Temple–Kato bounds from the top down for a particle on the 3-sphere

(a) A particle on the unit 3-sphere has H = −∇² + V with V = −(1/4) cos²θ + 9 cos⁴θ (ħ²/2m = 1), where θ is the angle from a pole. E₀ < E₁ < … are its levels among functions of θ alone. Starting from a crude lower bound on E₂, enclose E₁ and then E₀.
(b) As in (a), with V = −2 cos²θ + 9 cos⁴θ.

Bounds are rounded outwards (lower ones down, upper ones up), and energy variances are rounded up. Gaps and percentages come from the rounded numbers as printed.

(a) Here ∇²ψ = ψ″ + 2ψ′ cot θ, with weight sin²θ. With c = cos θ ∈ [−1, 1], V = 9c⁴ − c²/4.

Without V, level n is n(n + 2). Since
  V + 1/8 = 9c⁴ − c²/4 + 1/8 = 9(c² − 1/72)² + 71/576 ≥ 0
min–max gives E₂ ≥ 8 − 1/8 = 63/8.

Write η for a state's mean energy and σ² for its variance. For χ = c − c³/2, (H − 5)χ = −9c⁷/2 + 73c⁵/8 − 21c³/4 + c. Averaging over the normalized measure, ⟨cⁿ⁺²⟩/⟨cⁿ⟩ = (n + 1)/(n + 4) and odd moments vanish, so ⟨c²⟩ = 1/4, ⟨c⁴⟩ = 1/8, ⟨c⁶⟩ = 5/64, ⟨c⁸⟩ = 7/128, ⟨c¹⁰⟩ = 21/512, ⟨c¹²⟩ = 33/1024 and ⟨c¹⁴⟩ = 429/16384. Then
  ‖χ‖² = ⟨c⁶/4 − c⁴ + c²⟩ = 5/256 − 1/8 + 1/4 = 37/256
  (χ, (H − 5)χ) = ⟨9c¹⁰/4 − 145c⁸/16 + 47c⁶/4 − 23c⁴/4 + c²⟩ = 189/2048 − 1015/2048 + 235/256 − 23/32 + 1/4 = 47/1024
  ‖(H − 5)χ‖² = ⟨81c¹⁴/4 − 657c¹²/8 + 8353c¹⁰/64 − 1677c⁸/16 + 733c⁶/16 − 21c⁴/2 + c²⟩ = 34749/65536 − 21681/8192 + 175413/32768 − 11739/2048 + 3665/1024 − 21/16 + 1/4 = 1407/65536
so η₁ = 5 + (47/1024)/(37/256) = 787/148 and σ₁² = (1407/65536)/(37/256) − (47/148)² < 0.0477. As (H − E₁)(H − 63/8) ≥ 0, E₁ ≥ 787/148 − 0.0477/(63/8 − 787/148) > 5.2989.

Now E₁ ≥ 21/4 serves in Temple's inequality for the lowest level. For ψ = 1 − c²/2, (H − 1)ψ = −9c⁶/2 + 73c⁴/8 − 15c²/4. With the same moments,
  ‖ψ‖² = ⟨c⁴/4 − c² + 1⟩ = 1/32 − 1/4 + 1 = 25/32
  (ψ, (H − 1)ψ) = ⟨9c⁸/4 − 145c⁶/16 + 11c⁴ − 15c²/4⟩ = 63/512 − 725/1024 + 11/8 − 15/16 = −151/1024
  ‖(H − 1)ψ‖² = ⟨81c¹²/4 − 657c¹⁰/8 + 7489c⁸/64 − 1095c⁶/16 + 225c⁴/16⟩ = 2673/4096 − 13797/4096 + 52423/8192 − 5475/1024 + 225/128 = 775/8192
so η = 1 + (−151/1024)/(25/32) = 649/800 and σ² = (775/8192)/(25/32) − (151/800)² < 0.0855. Thus E₀ ≥ 649/800 − 0.0855/(21/4 − 649/800) > 0.7919.

Since E₀ ≤ 649/800, also (H − 649/800)(H − E₁) ≥ 0, and χ gives Kato's E₁ ≤ 787/148 + 0.0477/(787/148 − 649/800) < 5.3282.

So 0.7919 ≤ E₀ ≤ 0.8113, a gap of 2.4% of the zero-point energy (0.809). Numerically (uncertified) E₀ ≈ 0.80751. On the same scale the lower bound misses it by 1.9%, and the upper by 0.47%. The interval 5.2989 ≤ E₁ ≤ 5.3282, around the numerical 5.31620, is 0.65% of the numerical spacing.

(b) With c = cos θ ∈ [−1, 1], V = 9c⁴ − 2c².

Without V, level n is n(n + 2). Since
  V + 1/9 = 9c⁴ − 2c² + 1/9 = 9(c² − 1/9)² ≥ 0
min–max gives E₂ ≥ 8 − 1/9 = 71/9.

For χ = c − 2c³/5, (H − 5)χ = −18c⁷/5 + 49c⁵/5 − 6c³ + 2c/5. Averaging over the normalized measure, ⟨cⁿ⁺²⟩/⟨cⁿ⟩ = (n + 1)/(n + 4) and odd moments vanish, so ⟨c²⟩ = 1/4, ⟨c⁴⟩ = 1/8, ⟨c⁶⟩ = 5/64, ⟨c⁸⟩ = 7/128, ⟨c¹⁰⟩ = 21/512, ⟨c¹²⟩ = 33/1024 and ⟨c¹⁴⟩ = 429/16384. Then
  ‖χ‖² = ⟨4c⁶/25 − 4c⁴/5 + c²⟩ = 1/80 − 1/10 + 1/4 = 13/80
  (χ, (H − 5)χ) = ⟨36c¹⁰/25 − 188c⁸/25 + 61c⁶/5 − 154c⁴/25 + 2c²/5⟩ = 189/3200 − 329/800 + 61/64 − 77/100 + 1/10 = −221/3200
  ‖(H − 5)χ‖² = ⟨324c¹⁴/25 − 1764c¹²/25 + 3481c¹⁰/25 − 3012c⁸/25 + 1096c⁶/25 − 24c⁴/5 + 4c²/25⟩ = 34749/102400 − 14553/6400 + 73101/12800 − 5271/800 + 137/40 − 3/5 + 1/25 = 5397/102400
so η₁ = 5 + (−221/3200)/(13/80) = 183/40 and σ₁² = (5397/102400)/(13/80) − (17/40)² < 0.144. As (H − E₁)(H − 71/9) ≥ 0, E₁ ≥ 183/40 − 0.144/(71/9 − 183/40) > 4.531.

Now E₁ ≥ 9/2 serves in Temple's inequality for the lowest level. For ψ = 1 − c²/2, Hψ = −9c⁶/2 + 10c⁴ − 6c² + 1. With the same moments,
  ‖ψ‖² = ⟨c⁴/4 − c² + 1⟩ = 1/32 − 1/4 + 1 = 25/32
  (ψ, Hψ) = ⟨9c⁸/4 − 19c⁶/2 + 13c⁴ − 13c²/2 + 1⟩ = 63/512 − 95/128 + 13/8 − 13/8 + 1 = 195/512
  ‖Hψ‖² = ⟨81c¹²/4 − 90c¹⁰ + 154c⁸ − 129c⁶ + 56c⁴ − 12c² + 1⟩ = 2673/4096 − 945/256 + 539/64 − 645/64 + 7 − 3 + 1 = 1249/4096
so η = (195/512)/(25/32) = 39/80 and σ² = (1249/4096)/(25/32) − (39/80)² = 977/6400. Thus E₀ ≥ 39/80 − (977/6400)/(9/2 − 39/80) = 5771/12840 > 0.449.

Since E₀ ≤ 39/80, also (H − 39/80)(H − E₁) ≥ 0, and χ gives Kato's E₁ ≤ 183/40 + 0.144/(183/40 − 39/80) < 4.611.

So 0.449 ≤ E₀ ≤ 0.488, a gap of 6.6% of the zero-point energy (0.589). Numerically (uncertified) E₀ ≈ 0.4775. On the same scale the lower bound misses it by 4.8%, and the upper by 1.8%. The interval 4.531 ≤ E₁ ≤ 4.611, around the numerical 4.5700, is 2.0% of the numerical spacing.